The Hartree–Fock weight in HSiF, from energy moments

HSiF lies in the yz plane, with z pointing from Si to F and H on the +y side. It has Si–H = 1.55 Å, Si–F = 1.64 Å and ∠HSiF = 97°. Ĥ is the Coulomb Hamiltonian of 12 electrons (12 more are frozen) in 9 orbitals: 6a′² 7a′² 8a′² 2a″² 9a′² 10a′² of Hartree–Fock (RHF) in cc-pVDZ, and the 3 virtual combinations closest to the STO-3G space. Its rounded integrals define a finite-basis problem, not the continuum one. Energies are in mEh, with totals counted from E(RHF) = −388.948 Eh. The Fock levels are 6a′ −1576 (91% on F), 7a′ −745 (66% on F), 8a′ −658 (90% on F), 2a″ −641 (95% on F), 9a′ −561 (40% on Si), 10a′ −352 (73% on Si), 3a″ 128 (95% on Si), 11a′ 366 (80% on Si) and 12a′ 451 (62% on Si). Percentages are uncertified weights of orbitals on atoms and, below, of vectors in excitations i → a of the RHF determinant (only the largest are listed).

ψ is the lowest of 1316 ¹A′ states (in Cs), with energy E₀. Bound w = |⟨Φ|ψ⟩|², for the RHF determinant Φ, from its Lanczos coefficients a_k (diagonal) and b_k, which encode its energy moments, and a sharp floor under the second level. Bounds are rounded outwards. Widths are taken from the printed bounds; other table entries, intermediate steps and diagnostics use unrounded values.

As exceptions, (V/D)², the share of the variance and the share of the slack come from the printed numbers.

The second ¹A′ level (46% 10a′ → 11a′), rounded down, is β = 362. A verified Cholesky factorization of Ĥ − β plus a rank-one term proves that only ψ lies below it (this step needs the whole matrix, and is not timed below). So w is Φ's whole weight below 362. These are the heaviest excitations in ψ, each with the norm V and mean energy D of its part of ĤΦ, and the first-order weight (V/D)² (all uncertified):
excitation | coupling V | energy D | (V/D)² | weight in ψ
10a′² → 3a″² | 43 | 431 | 0.010 | 0.0065
9a′ 10a′ → 3a″² | 39 | 678 | 0.0033 | 0.0039
10a′² → 12a′² | 54 | 1154 | 0.0022 | 0.0022
10a′² → 11a′² | 48 | 903 | 0.0028 | 0.0020
7a′ 10a′ → 3a″² | 35 | 786 | 0.0020 | 0.0020

Their V² make up 16% of the variance, b₁² = 244.38². With a₁ = 0, Cantelli's inequality gives w ≥ 362²/(362² + 244.38²) ≈ 0.686. Next, a₂ = 1693.66, so the Ritz values are 846.83 ∓ √(846.83² + 244.38²) = −34.56 and 1728.22. As E₀ is below the first, averaging (Ĥ − 1728.22)² in Φ gives w ≤ (244.38² + 1728.22²)/1762.78² ≈ 0.981 (Gauss). For the other side, the pivots of the Lanczos matrix minus β start from d₁ = −362, with d₂ = 1693.66 − 362 + 244.38²/362 = 1496.6. Closing the chain with a* = β + b₂²/d₂ = 362 + 932.27²/1496.6 = 942.7 makes β an eigenvalue, with the levels −66.4, 362 and 2340.8 (Gauss–Radau) and the lowest eigenvector (1, −0.2719, 0.2512). No spectrum with these moments has less weight below β (Chebyshev–Markov–Stieltjes), so w ≥ 1/(1 + 0.2719² + 0.2512²) ≈ 0.879.

Repeating this for 10 steps (18 ms to find a_k and b_k), the lowest levels also enclose E₀ (Lehmann, Ritz). The last column uses the uncertified w = 0.95821:
k | a_k | b_k | d_k | a* | E₀ ≥ | E₀ ≤ | w ≥ | w ≤ | width/(1 − w)
1 | 0 | 244 | −362 | 197 | −165.0 | 0 | 0.686 | 1 | 7.5
2 | 1694 | 932 | 1497 | 943 | −66.5 | −34.5 | 0.879 | 0.981 | 2.4
3 | 2975 | 1540 | 2032 | 1529 | −50.9 | −41.2 | 0.930 | 0.970 | 0.96
4 | 4362 | 2437 | 2833 | 2459 | −47.0 | −43.0 | 0.946 | 0.966 | 0.48
5 | 5499 | 3013 | 3040 | 3347 | −45.8 | −43.8 | 0.952 | 0.963 | 0.26
6 | 6862 | 3382 | 3515 | 3617 | −45.23 | −44.30 | 0.9550 | 0.9609 | 0.14
7 | 7491 | 3275 | 3874 | 3131 | −44.95 | −44.51 | 0.9567 | 0.9599 | 0.077
8 | 6606 | 3546 | 3475 | 3981 | −44.84 | −44.61 | 0.9574 | 0.9593 | 0.045
9 | 7227 | 3409 | 3246 | 3943 | −44.79 | −44.67 | 0.95784 | 0.95885 | 0.024
10 | 6912 | 3131 | 2970 | 3663 | −44.767 | −44.710 | 0.95802 | 0.95857 | 0.013

At k = 3, 71% of the slack is in the lower bound, whose spectrum puts 0.053 at 362. The true second level has 0.0034, and the heaviest excited levels have 0.0034 at 362 (46% 10a′ → 11a′), 0.0047 at 697 (52% 7a′ 10a′ → 3a″²) and 0.0031 at 788 (45% 7a′ → 12a′), uncertified. Lowering β to 159 or 37 would leave w ≥ 0.845 or 0.515. Knowing E₀ = −44.75 would give Eckart's w ≥ 362/406.75 ≈ 0.889, and Gordon's w ≤ 1/(1 + (44.75/244.38)²) ≈ 0.968, and then [0.945, 0.962] at k = 2, [0.9546, 0.9599] at k = 3 and [0.9567, 0.9591] at k = 4.

Varying ∠HSiF, with new orbitals each time:
∠HSiF | b₁ | a₂ | b₂ | β | w ≥ (Cantelli) | w at k = 2 | w later | heaviest excitation
90° | 244 | 1685 | 925 | 358 | 0.683 | [0.878, 0.981] | [0.9571, 0.9601] at k = 7 | 0.56% 10a′² → 3a″²
97° | 244 | 1694 | 932 | 362 | 0.686 | [0.879, 0.981] | [0.9567, 0.9599] at k = 7 | 0.65% 10a′² → 3a″²
120° | 247 | 1692 | 958 | 313 | 0.616 | [0.848, 0.981] | [0.9516, 0.9567] at k = 7 | 0.96% 10a′² → 3a″²
140° | 248 | 1672 | 992 | 211 | 0.419 | [0.740, 0.980] | [0.9437, 0.9483] at k = 9 | 1.4% 10a′² → 3a″²
160° | 247 | 1633 | 1043 | 105 | 0.152 | [0.470, 0.979] | [0.9275, 0.9309] at k = 13 | 2.3% 10a′² → 3a″²